A bound from hypervirial identities for a quartic-plus-sextic potential on the line

(a) A particle on the line has H = −d²/dx² + V with V = 4x⁶ + x⁴ (ħ²/2m = 1). E₀ is its lowest energy. Bound E₀ from below using only the relations between the moments of an eigenstate.
(b) As in (a), with V = 9x⁶ + x⁴.

Bounds are rounded outwards (lower ones down, upper ones up). Gaps and percentages come from the rounded numbers as printed.

(a) The ground state has no node, so work among even states. By symmetry all formulas are written for x > 0.

In an eigenstate the commutator of H with xⁿ⁺¹ d/dx averages to zero. Eliminating ψ′² by the equation of motion leaves E⟨xⁿ⟩ = ⟨xⁿV + xⁿ⁺¹V′/(2n + 2)⟩ − (n(n − 1)/4)⟨xⁿ⁻²⟩. A combination of these reads E⟨w⟩ = ⟨wU⟩, and if its weight w(x) is positive then E ≥ inf U.

Here
  n = 0: E = ⟨16x⁶ + 3x⁴⟩
  n = 2: E⟨x²⟩ = ⟨8x⁸ + 5x⁶/3 − 1/2⟩
  n = 4: E⟨x⁴⟩ = ⟨32x¹⁰/5 + 7x⁸/5 − 3x²⟩
The weight w = x⁴ − 9x²/5 + 9/10 = (x² − 9/10)² + 9/100 gives wU = 32x¹⁰/5 − 13x⁸ + 57x⁶/5 + 27x⁴/10 − 3x² + 9/10, and
  (10x⁴ − 18x² + 9)(U − 3/4) = 64x¹⁰ − 130x⁸ + 114x⁶ + 39x⁴/2 − 33x²/2 + 9/4 = (x² − 1/4)²[(x² − 1)²(64x² + 30) + 20x² + 6] + 37x⁶ + 13x⁴/8 ≥ 0
so E₀ ≥ 3/4 = 0.75.

Add
  n = 6: E⟨x⁶⟩ = ⟨40x¹²/7 + 9x¹⁰/7 − 15x⁴/2⟩
The weight w = x⁶ + x⁴ − 13x²/4 + 3/2 = x²(x² − 2/3)² + (7/3)(x² − 19/24)² + 65/1728 gives wU = 40x¹²/7 + 269x¹⁰/35 − 123x⁸/5 + 223x⁶/12 − 3x⁴ − 3x² + 13/8, and
  (4x⁶ + 4x⁴ − 13x² + 6)(U − 17/16) = 160x¹²/7 + 1076x¹⁰/35 − 492x⁸/5 + 841x⁶/12 − 65x⁴/4 + 29x²/16 + 1/8 = (x² − 3/4)²[(x² − 1/3)²(160x⁴/7 + 139x²/3 + 2) + 509x⁶/15 + 152x⁴/21] + 340x⁸/63 + 967x⁶/945 ≥ 0
so E₀ ≥ 17/16 > 1.062.

Upper bound. The mean energy of any trial state is at least E₀. The state ψ = e^(−ax²/2) has ⟨xⁿ⁺²⟩/⟨xⁿ⟩ = (n + 1)/(2a), and kinetic energy a/2. So ⟨H⟩ = a/2 + 15/(2a³) + 3/(4a²), which has a minimum near a = 2.70, and a = 3 gives E₀ ≤ 3/2 + 5/18 + 1/12 = 67/36 < 1.862.

A more flexible state does better. Take ψ = (1 + 7x²/4)φ with φ = e^(−9x²/4), so that ψ′/φ = −63x³/8 − x. Averaging over the normalized φ², ⟨xⁿ⁺²⟩/⟨xⁿ⟩ = (n + 1)/9, so ⟨x²⟩ = 1/9, ⟨x⁴⟩ = 1/27, ⟨x⁶⟩ = 5/243, ⟨x⁸⟩ = 35/2187 and ⟨x¹⁰⟩ = 35/2187. Then
  norm = ⟨49x⁴/16 + 7x²/2 + 1⟩ = 49/432 + 7/18 + 1 = 649/432
  kinetic = ⟨3969x⁶/64 + 63x⁴/4 + x²⟩ = 245/192 + 7/12 + 1/9 = 1135/576
  potential = ⟨49x¹⁰/4 + 273x⁸/16 + 15x⁶/2 + x⁴⟩ = 1715/8748 + 3185/11664 + 25/162 + 1/27 = 23111/34992
and E₀ ≤ (1135/576 + 23111/34992)/(649/432) < 1.752.

So 1.062 ≤ E₀ ≤ 1.752, a gap of 40% of the zero-point energy. Numerically (uncertified) E₀ ≈ 1.7350. On the same scale the lower bounds 0.750 and 1.062 miss it by 57% and 39%, and the upper bounds 1.862 and 1.752 by 7.3% and 0.98%.

(b) Here
  n = 0: E = ⟨36x⁶ + 3x⁴⟩
  n = 2: E⟨x²⟩ = ⟨18x⁸ + 5x⁶/3 − 1/2⟩
  n = 4: E⟨x⁴⟩ = ⟨72x¹⁰/5 + 7x⁸/5 − 3x²⟩
The weight w = x⁴ − 3x²/2 + 5/8 = (x² − 3/4)² + 1/16 gives wU = 72x¹⁰/5 − 128x⁸/5 + 20x⁶ + 15x⁴/8 − 3x² + 3/4, and
  (8x⁴ − 12x² + 5)(U − 4/5) = 576x¹⁰/5 − 1024x⁸/5 + 160x⁶ + 43x⁴/5 − 72x²/5 + 2 = (x² − 1/4)²[(576/5)x²(x² − 7/8)² + 32(x² − 1)² + 7x²/5] + 112x⁸/5 + 212x⁶/5 ≥ 0
so E₀ ≥ 4/5 = 0.8.

Add
  n = 6: E⟨x⁶⟩ = ⟨90x¹²/7 + 9x¹⁰/7 − 15x⁴/2⟩
The weight w = x⁶ + x⁴ − 13x²/5 + 1 = x²(x² − 5/8)² + (9/4)(x² − 2/3)² + 3x²/320 gives wU = 90x¹²/7 + 549x¹⁰/35 − 227x⁸/5 + 95x⁶/3 − 9x⁴/2 − 3x² + 13/10, and
  (5x⁶ + 5x⁴ − 13x² + 5)(U − 5/4) = 450x¹²/7 + 549x¹⁰/7 − 227x⁸ + 1825x⁶/12 − 115x⁴/4 + 5x²/4 + 1/4 = (x² − 2/3)²[(x² − 1/4)²(450x⁴/7 + 144x² + 9) + 366x⁶/7 + 2925x⁴/448] + 7051x⁸/448 + 1577x⁶/336 ≥ 0
so E₀ ≥ 5/4 = 1.25.

Upper bound. The state ψ = e^(−ax²/2) has ⟨xⁿ⁺²⟩/⟨xⁿ⟩ = (n + 1)/(2a), and kinetic energy a/2. So ⟨H⟩ = a/2 + 135/(8a³) + 3/(4a²), which has a minimum near a = 3.25, and a = 3 gives E₀ ≤ 3/2 + 5/8 + 1/12 = 53/24 < 2.209.

A more flexible state does better. Take ψ = (1 + 5x²/3)φ with φ = e^(−5x²/2), so that ψ′/φ = −25x³/3 − 5x/3. Averaging over the normalized φ², ⟨xⁿ⁺²⟩/⟨xⁿ⟩ = (n + 1)/10, so ⟨x²⟩ = 1/10, ⟨x⁴⟩ = 3/100, ⟨x⁶⟩ = 3/200, ⟨x⁸⟩ = 21/2000 and ⟨x¹⁰⟩ = 189/20000. Then
  norm = ⟨25x⁴/9 + 10x²/3 + 1⟩ = 1/12 + 1/3 + 1 = 17/12
  kinetic = ⟨625x⁶/9 + 250x⁴/9 + 25x²/9⟩ = 25/24 + 5/6 + 5/18 = 155/72
  potential = ⟨25x¹⁰ + 295x⁸/9 + 37x⁶/3 + x⁴⟩ = 189/800 + 413/1200 + 37/200 + 3/100 = 1909/2400
and E₀ ≤ (155/72 + 1909/2400)/(17/12) = 21227/10200 < 2.082.

So 1.250 ≤ E₀ ≤ 2.082, a gap of 40% of the zero-point energy. Numerically (uncertified) E₀ ≈ 2.0619. On the same scale the lower bounds 0.800 and 1.250 miss it by 61% and 39%, and the upper bounds 2.209 and 2.082 by 7.1% and 0.97%.